Local energies for a lattice exciton on a graph of five sites and five bonds

The bonds ⟨ij⟩ are 1–2, 2–3, 2–4, 2–5, 4–5. An electron hops with amplitude −t and a hole with −t′. They have energy U on the same site and V on bonded sites. Enclose the lowest eigenvalue E₀ for
  (a) t = 1; t′ = 4; U = −4; V = −1
  (b) t = 1; t′ = 4; U = −12; V = −1

Bounds are rounded outwards (lower ones down, upper ones up). Percentages come from the rounded numbers as printed.

(a) Let ψ depend on the particles' sites, in the order named. No off-diagonal element is positive, so by Perron–Frobenius some ground state is nonnegative and has every symmetry. Up to the site permutations (1 3) and (4 5), the amplitudes (with their weights) are ψ₁ on [1,1] (2), ψ₂ on [1,2] (2), ψ₃ on [1,3] (2), ψ₄ on [1,4] (4), ψ₅ on [2,1] (2), ψ₆ on [2,2] (1), ψ₇ on [2,4] (2), ψ₈ on [4,1] (4), ψ₉ on [4,2] (2), ψ₁₀ on [4,4] (2), ψ₁₁ on [4,5] (2). The weight w counts the configurations that share an amplitude. H is symmetric for the squared norm Σ wψ², and ⟨H⟩ = Σ wψ(Hψ)/Σ wψ². On the amplitudes, H acts as
  (Hψ)₁ = −4ψ₁ − 4ψ₂ − ψ₅
  (Hψ)₂ = −4ψ₁ − ψ₂ − 4ψ₃ − 8ψ₄ − ψ₆
  (Hψ)₃ = −4ψ₂ − ψ₅
  (Hψ)₄ = −4ψ₂ − 4ψ₄ − ψ₇
  (Hψ)₅ = −ψ₁ − ψ₃ − ψ₅ − 4ψ₆ − 2ψ₈
  (Hψ)₆ = −2ψ₂ − 8ψ₅ − 4ψ₆ − 8ψ₇ − 2ψ₉
  (Hψ)₇ = −2ψ₄ − 4ψ₆ − 5ψ₇ − ψ₁₀ − ψ₁₁
  (Hψ)₈ = −ψ₅ − ψ₈ − 4ψ₉
  (Hψ)₉ = −ψ₆ − 8ψ₈ − 2ψ₉ − 4ψ₁₀ − 4ψ₁₁
  (Hψ)₁₀ = −ψ₇ − 4ψ₉ − 4ψ₁₀ − 5ψ₁₁
  (Hψ)₁₁ = −ψ₇ − 4ψ₉ − 5ψ₁₀ − ψ₁₁
The row sums are −9, −18, −5, −9, −9, −24, −13, −6, −19, −14, −11, so E₀ ≥ −24 (Gershgorin).

For any positive ψ, the lowest level is a weighted average of the entry-by-entry ratios Hψ/ψ, as the overlap of ψ with that nonnegative ground state shows. So the least ratio is a lower bound (Barta), while ⟨H⟩ is an upper bound. ψ = (1, 2, 1, 1, 2, 5, 3, 1, 3, 3, 3) gives Hψ = (−14, −23, −10, −15, −26, −70, −43, −15, −43, −42, −33), with ratios of about −14, −11.5, −10, −15, −13, −14, −14.33, −15, −14.33, −14, −11. The least gives E₀ ≥ −15, and ⟨H⟩ = (−28 − 92 − 20 − 60 − 104 − 350 − 258 − 60 − 258 − 252 − 198)/(2 + 8 + 2 + 4 + 8 + 25 + 18 + 4 + 18 + 18 + 18) = −13.44.

ψ = (3, 5, 2, 3, 5, 13, 8, 3, 8, 7, 6) gives Hψ = (−37, −62, −25, −40, −68, −182, −111, −40, −105, −98, −81), with ratios of about −12.33, −12.4, −12.5, −13.33, −13.6, −14, −13.875, −13.33, −13.125, −14, −13.5. The least gives E₀ ≥ −14, and ⟨H⟩ = (−222 − 620 − 100 − 480 − 680 − 2366 − 1776 − 480 − 1680 − 1372 − 972)/(18 + 50 + 8 + 36 + 50 + 169 + 128 + 36 + 128 + 98 + 72) ≤ −13.5535.

Hence −14 ≤ E₀ ≤ −13.5535, a gap of 4.7% of the trial energy's depth below the best unsymmetrized configuration (at −4). Numerically (uncertified) E₀ ≈ −13.5976, so the lower bound has 90% of the slack.

(b) Now
  (Hψ)₁ = −12ψ₁ − 4ψ₂ − ψ₅
  (Hψ)₂ = −4ψ₁ − ψ₂ − 4ψ₃ − 8ψ₄ − ψ₆
  (Hψ)₃ = −4ψ₂ − ψ₅
  (Hψ)₄ = −4ψ₂ − 4ψ₄ − ψ₇
  (Hψ)₅ = −ψ₁ − ψ₃ − ψ₅ − 4ψ₆ − 2ψ₈
  (Hψ)₆ = −2ψ₂ − 8ψ₅ − 12ψ₆ − 8ψ₇ − 2ψ₉
  (Hψ)₇ = −2ψ₄ − 4ψ₆ − 5ψ₇ − ψ₁₀ − ψ₁₁
  (Hψ)₈ = −ψ₅ − ψ₈ − 4ψ₉
  (Hψ)₉ = −ψ₆ − 8ψ₈ − 2ψ₉ − 4ψ₁₀ − 4ψ₁₁
  (Hψ)₁₀ = −ψ₇ − 4ψ₉ − 12ψ₁₀ − 5ψ₁₁
  (Hψ)₁₁ = −ψ₇ − 4ψ₉ − 5ψ₁₀ − ψ₁₁
The row sums are −17, −18, −5, −9, −9, −32, −13, −6, −19, −22, −11, so E₀ ≥ −32.

ψ = (2, 2, 1, 1, 2, 5, 2, 1, 2, 3, 2) gives Hψ = (−34, −27, −10, −14, −27, −100, −37, −11, −37, −56, −27), with ratios of about −17, −13.5, −10, −14, −13.5, −20, −18.5, −11, −18.5, −18.67, −13.5. The least gives E₀ ≥ −20, and ⟨H⟩ = (−136 − 108 − 20 − 56 − 108 − 500 − 148 − 44 − 148 − 336 − 108)/(8 + 8 + 2 + 4 + 8 + 25 + 8 + 4 + 8 + 18 + 8) = −1712/101 ≤ −16.9504.

ψ = (3, 3, 1, 2, 5, 18, 7, 2, 6, 9, 5) gives Hψ = (−53, −53, −17, −27, −85, −330, −125, −31, −102, −164, −81), with ratios of about −17.67, −17.67, −17, −13.5, −17, −18.33, −17.86, −15.5, −17, −18.22, −16.2. The least gives E₀ ≥ −55/3 ≥ −18.3334, and ⟨H⟩ = (−318 − 318 − 34 − 216 − 850 − 5940 − 1750 − 248 − 1224 − 2952 − 810)/(18 + 18 + 2 + 16 + 50 + 324 + 98 + 16 + 72 + 162 + 50) = −7330/413 ≤ −17.7481.

Hence −18.3334 ≤ E₀ ≤ −17.7481, a gap of 10% of the trial energy's depth below the best unsymmetrized configuration (at −12). Numerically E₀ ≈ −17.8286, so the lower bound has 86% of the slack.